Josephson array at offset charge 1/2 on the Laves graph: moment bootstrap

On the infinite Laves graph (the cubic (10,3)-a net), each site has a phase θ and an integer charge n = −i∂/∂θ. A site has 3 neighbours. With ν = n − 1/2 and θ_ij = θ_i − θ_j,
H = ½ Σ ν_i² + ¼ Σ_⟨ij⟩ ν_i ν_j − ½ Σ_⟨ij⟩ cos θ_ij.
Bound the ground-state energy per site, e.

Bounds and proved ranges are rounded outwards (lower ends down, upper ends up). Gaps come from the rounded bounds.

A first lower bound is an uncertainty relation. Let C + iS = ½ Σ_j exp i(θ − θ_j) around a site, so that C² + S² ≤ 9/4. For A = ν − iS, A†A ≥ 0 reads ν² ≥ C − S². Using 2ν_i ν_j ≥ −ν_i² − ν_j², a site's energy is at least (1/8)ν² − ½C ≥ (1/8)C² − (3/8)C − 9/32, so e ≥ −9/16. Using instead ν² ≥ 1/4 and C ≤ 3/2 gives −23/32.

Trial states give the upper bounds −0.205 from a mean-field product with ⟨n⟩ = 0.50 and |⟨exp iθ⟩| = 0.77; −0.239 from a product of clusters of 4 sites.

The bootstrap works with the moments of a large periodic lattice's ground state, which stays a ground state when averaged over the space group, complex conjugation, the global phase and (θ, ν) → (−θ, −ν). Let 1 be a neighbour of site 0, and average over the choices. Products are Weyl-ordered. Then
e = ½⟨ν²⟩ + (3/8)⟨ν₀ν₁⟩ − ¾⟨cos(θ₀ − θ₁)⟩.
Minimizing this under constraints that the ground state obeys gives a lower bound. For any operators O, the matrix ⟨O†O′⟩ is positive (positivity), and ⟨[H, O]⟩ = 0 (stationarity). As no O can lower the energy, the matrix G(O, O′) = ½⟨O†[H, O′] + O′†[H, O]⟩ is positive too (stability). For example,
G(ν, ν) = ¾⟨cos(θ₀ − θ₁)⟩
G(exp(iθ), exp(iθ)) = 1/2

The first rung is positivity for the operators 1, ν₀, and ν_j and exp ±iθ_0j for the 3 neighbours j of site 0. Later rungs add stationarity and stability, which grow with the moments in use, and these groups of operators (not counting any that the first rung has):
phases (22 operators): exp iθ within three steps
far (54 operators): ν and exp iθ_ij on bonds with an end within two steps
two-step (18 operators): exp iθ_ik for two-step paths ijk that contain site 0
doubles (36 operators): exp 2iθ_ij on bonds with an end within one step, and exp ±i(θ_ji + θ_jk) for paths ijk that contain site 0
kicks (56 operators): exp iθ_i times 1, ν_i, ν_j or exp iθ_ij on the same bonds
currents (36 operators): ν_i exp ±iθ_ij there
integers: ⟨O†N(N − 1)O′⟩ is positive for phase factors O, as N = n₀ or n₀ + n_j is a whole number
Each dual certificate is checked in interval arithmetic. Its residual is controlled by a priori bounds from ⟨ν²⟩ ≤ 7.8, which holds because e is at most the energy of n = 0.

Each row keeps the earlier constraints. Where there was a choice, the first column shows the gap that each candidate would leave, and the best was taken. Gaps to −0.239 are relative to the best trial state's gain over the state n = 0, which is 7/32 + 0.239 ≈ 0.458.
gap if added | added | moments | largest matrix | e ≥ | gap | seconds (other candidates excluded)
– | first rung | 7 | 11 | −0.390 | 33% | 0.02
phases 33%, far 26%, two-step 28%, doubles 23%, kicks 18%, currents 21%, integers 33%, stationarity 33%, stability 33% | kicks | 84 | 56 | −0.323 | 18% | 0.05
phases 18%, far 17%, two-step 18%, doubles 18%, currents 18%, integers 18%, stationarity 18%, stability 18% | far | 143 | 65 | −0.315 | 17% | 0.1
phases 16%, two-step 16%, doubles 16%, currents 16%, integers 17%, stationarity 16%, stability 17% | currents | 208 | 101 | −0.311 | 16% | 0.2
phases 16%, two-step 16%, doubles 14%, integers 16%, stationarity 16%, stability 15% | doubles | 302 | 137 | −0.301 | 14% | 0.6
phases 14%, two-step 13%, integers 14%, stationarity 14%, stability 14% | two-step | 363 | 155 | −0.300 | 13% | 0.9
phases 13%, integers 13%, stationarity 13%, stability 13% | stationarity | 363 | 155 | −0.300 | 13% | 1
phases 13%, integers 13%, stability 13% | stability | 2415 | 155 | −0.297 | 13% | 20
phases 13%, integers 13% | phases | 2596 | 155 | −0.297 | 13% | 22
– | integers | 2768 | 155 | −0.297 | 13% | 25
The last rung has 111 stationarity equations. Its gap is 15% without far, 14% without doubles, 14% without currents and still 13% without any one of stationarity, stability, two-step, kicks, phases or integers.

Some optimal moments of the first and last rungs follow. They are uncertified, and quantities at an optimum use their unrounded values. Extremizing a moment on the last rung, with the energy held below the best trial state's, proves a range for it. A dash marks a first-rung moment that isn't in e, or a range that wasn't calculated.
moment | first rung | last rung | proved range
⟨ν²⟩ | 0.36 | 0.54 | 0.39 to 0.95
⟨cos(θ₀ − θ₁)⟩ | 0.70 | 0.67 | 0.50 to 0.71
⟨ν₀ν₁⟩ | −0.12 | −0.18 | −0.58 to −0.09
⟨cos(2θ₀ − 2θ₁)⟩ | – | 0.189 | –
In all, −0.297 ≤ e ≤ −0.239. Fitted to the last rung's moments, the operator A ≈ ν₀ − 0.6i Σ_j sin θ_0j + 0.13i Σ_j sin 2θ_0j has ⟨A†A⟩ = 0.0075 before rounding, against 0.54 for its first term alone, so its square is a nearly tight constraint.

With kicks, far, currents, doubles and two-step added, at other Josephson couplings:
factor | e ≥ | trial state's e | ⟨ν²⟩
1/4 | −0.019 | 0.023 | −0.01 to 0.46
1/2 | −0.087 | −0.031 | 0.01 to 0.79
2 | −0.830 | −0.751 | 0.40 to 1.60
4 | −2.03 | −1.91 | 0.67 to 2.33